Two electrons in a prolate quantum dot

Two electrons in a trap with frequencies 2.5, 2.5 and 1 have the relative Hamiltonian H = p² + ¼[6.25(x² + y²) + z²] + λ/r on ℝ³, in oscillator units, with λ = 14. E₁ ≤ E₂ ≤ … are its triplet levels that are odd in z, with angular momentum 2 about that axis.

Bounds, including ρ, are rounded outwards (lower ones down, upper ones up). Gaps come from the printed numbers.

At λ = 0, the levels (i + ½) + 2.5(j + 1), with i odd and j = 2, 4, …, begin with 9 at (1, 2), 11 at (3, 2), 13 at (5, 2), 14 at (1, 4), 15 at (7, 2), 16 at (3, 4), 17 at (9, 2), 18 at (5, 4) and 19 at (1, 6). The tangent 14/r ≥ 21/3.21 − 7r²/3.21³ takes 0.8465 off each squared trap frequency, leaving modes 0.3918 and 2.3245. So E₁ ≥ 14.103 from 6.5421 + 1.5 × 0.3918 + 3 × 2.3245 and E₂ ≥ 14.886 from 6.5421 + 3.5 × 0.3918 + 3 × 2.3245.

Trial functions are rᵏ Y(l, m = 2) exp(−0.4r²), with θ the angle from the z axis and |l| ≤ k ≤ D. H sends rᵏ to [l(l + 1) − k(k + 1)]rᵏ⁻² + λrᵏ⁻¹ + (1.6k + 2.4)rᵏ + (0.9225 − 1.3125 cos²θ)rᵏ⁺², and between l = 3, 5 and 7, cos²θ has diagonal 1/3, 17/39, 103/221 and couplings √(4/99) and √(96/1859).

Levels rise with λ, and if Eₙ₊₁ ≥ ρ, a state with mean η < ρ and variance σ² proves Eₙ ≥ η − σ²/(ρ − η). So start from E₉ ≥ 19, and raise λ while the Ritz value of E₈ (D = 28) stays under that.
λ | Ritz values just below η | η − σ²/(ρ − η) | from here on
3 | 15.26, 15.93, 17.07, 17.87 | 18.9521 − 0.00025/(19 − 18.9521) | E₈ ≥ 18.946
6.5 | 15.18, 16.64, 17.01, 18.28 | 18.86954 − 0.00178/(18.946 − 18.86954) | E₇ ≥ 18.846
8 | 13.99, 15.67, 17.19, 17.46 | 18.7878 − 0.00012/(18.846 − 18.7878) | E₆ ≥ 18.785
12 | 13.90, 15.39, 16.96, 18.55 | 18.7079 − 0.00020/(18.785 − 18.7079) | E₅ ≥ 18.705
12.25 | 13.98, 15.48, 17.04 | 18.6238 − 0.00020/(18.705 − 18.6238) | E₄ ≥ 18.621

At λ = 14, take ρ = 18.621. On the lowest three Ritz vectors, each negative eigenvalue μ of H − ρ against (H − ρ)² gives one of Lehmann's lower bounds ρ + 1/μ, from E₃ down. E₁'s gap is relative to its Coulomb shift 5.58.
D | functions | E₃ | E₂ | E₁ | σ² for E₁ | gap | time
6 | 6 | [15.36, 20.25] | [8.06, 18.08] | ≤ 15.266 | 2.2 | – | 7 ms
8 | 12 | [15.77, 19.14] | [14.15, 16.94] | ≤ 14.817 | 1.2 | – | 10 ms
12 | 30 | [16.41, 17.99] | [14.70, 16.19] | [13.89, 14.60] | 0.17 | 13% | 20 ms
16 | 56 | [17.12, 17.65] | [16.010, 16.071] | [14.5734, 14.5759] | 0.0080 | 0.045% | 30 ms
24 | 132 | [17.5944, 17.5961] | [16.063162, 16.063201] | [14.57540215, 14.57540283] | 2.7×10⁻⁶ | 1.2×10⁻⁵% | 80 ms
32 | 240 | [17.59597601, 17.59597658] | [16.063197111, 16.063197119] | [14.575402742, 14.575402743] | 2.9×10⁻¹⁰ | 1.8×10⁻⁸% | 0.19 s
For E₁ alone, ρ = 14.886 would have served too. E₁'s trial state has weights 0.3710, 0.4015, 0.1716, 0.0454, 0.0089, 0.0014, 0.0002 in l = 3, 5, 7, 9, 11, 13, 15, and under 0.0001 in each other l.